A waveguide of width 3 with two bulges

x | 0 | 6 | 8 | 14 | 15 | 21 | 22 | 24 | 25 | 27
ceiling | 3 | 0 | 4 | 3 | 3 | 2 | 5 | 1 | 0 | 3
floor | 0 | −1 | 0 | 1 | 2 | 1 | 1 | 0 | −1 | 0

Two hard walls run straight between these heights, and level beyond them. Bound the eigenvalues λₙ of −∇² below the continuum.

Bounds are rounded outwards (lower ones down, upper ones up).

The continuum's edge is π²/9 = 1.096623. A cross-section of width w costs at least V = π²/w², so the lowest level of −f″ + Vf is a lower bound. Trial states f(x) times the local transverse ground state instead see W = V + (π²(a² + ab + b²)/3 + (a − b)²/4)/w², where a and b are the floor's and ceiling's slopes. So every level of −f″ + Wf is an upper bound (Born–Huang).

x | w | a, b | Ww²
0 to 6 | 3 to 1 | −1/6, −1/2 | 121π²/108 + 1/36 = 11.09
6 to 8 | 1 to 4 | 1/2, 2 | 11π²/4 + 9/16 = 27.70
8 to 14 | 4 to 2 | 1/6, −1/6 | 109π²/108 + 1/36 = 9.989
14 to 15 | 2 to 1 | 1, 0 | 4π²/3 + 1/4 = 13.41
15 to 21 | 1 | −1/6, −1/6 | 37π²/36 = 10.14
21 to 22 | 1 to 4 | 0, 3 | 4π² + 9/4 = 41.73
22 to 24 | 4 to 1 | −1/2, −2 | 11π²/4 + 9/16 = 27.70
24 to 25 | 1 | −1, −1 | 2π² = 19.74
25 to 27 | 1 to 3 | 1/2, 3/2 | 25π²/12 + 1/4 = 20.81

At the energy edge − κ², the solution that decays on the left starts with f′/f = κ. By Sturm, a level lies lower exactly if f has a node or ends with f′/f < −κ. In unit steps, integrate with each step's least V at κ = 0.4, and with its largest W at κ = 0. The integration carries unrounded values.

to x | w there | least V | f′/f | largest W | f′/f
1 | 8/3 | 1.097 | 0.400 | 1.559 | 0.402
2 | 7/3 | 1.388 | 0.588 | 2.036 | 0.860
3 | 2 | 1.813 | 0.873 | 2.771 | 1.256
4 | 5/3 | 2.467 | 1.202 | 3.991 | 1.684
5 | 4/3 | 3.553 | 1.599 | 6.236 | 2.260
6 | 1 | 5.552 | 2.140 | 11.085 | 3.159
7 | 5/2 | 1.579 | 0.963 | 27.704 | 5.2
8 | 4 | 0.617 | 0.290 | 4.433 | 1.872
9 | 11/3 | 0.617 | −0.052 | 0.743 | 0.470
10 | 10/3 | 0.734 | −0.285 | 0.899 | 0.172
11 | 3 | 0.888 | −0.470 | 1.110 | 0.158
12 | 8/3 | 1.097 | −0.575 | 1.405 | 0.383
13 | 7/3 | 1.388 | −0.363 | 1.835 | 0.748
14 | 2 | 1.813 | 0.452 | 2.497 | 1.135
15 | 1 | 2.467 | 1.144 | 13.409 | 3.506
16 | 1 | 9.870 | 2.982 | 10.144 | 3.009
17 | 1 | 9.870 | 2.989 | 10.144 | 3.008
18 | 1 | 9.870 | 2.989 | 10.144 | 3.008
19 | 1 | 9.870 | 2.989 | 10.144 | 3.008
20 | 1 | 9.870 | 2.989 | 10.144 | 3.008
21 | 1 | 9.870 | 2.989 | 10.144 | 3.008
22 | 4 | 0.617 | 0.604 | 41.728 | 6.4
23 | 5/2 | 0.617 | 0.146 | 4.433 | 1.880
24 | 1 | 1.579 | 0.606 | 27.704 | 5.2
25 | 1 | 9.870 | 2.979 | 19.739 | 4.3
26 | 2 | 2.467 | 1.326 | 20.812 | 4.4
27 | 3 | 1.097 | 0.654 | 5.203 | 2.053

The first ends above −0.4 with no node, so no level is below 0.9366. The second fails to show binding. These and finer steps give these levels, where with V only the first is a bound:

step | levels with V | with W
1 | 0.9421 | unbound
1/4 | 1.0295 | unbound
1/32 | 1.0596 | unbound

Neumann cuts at x = 0 and 27 leave level 1 at or above 1.166, so no level lies below the edge. The stepped V also has one spurious level.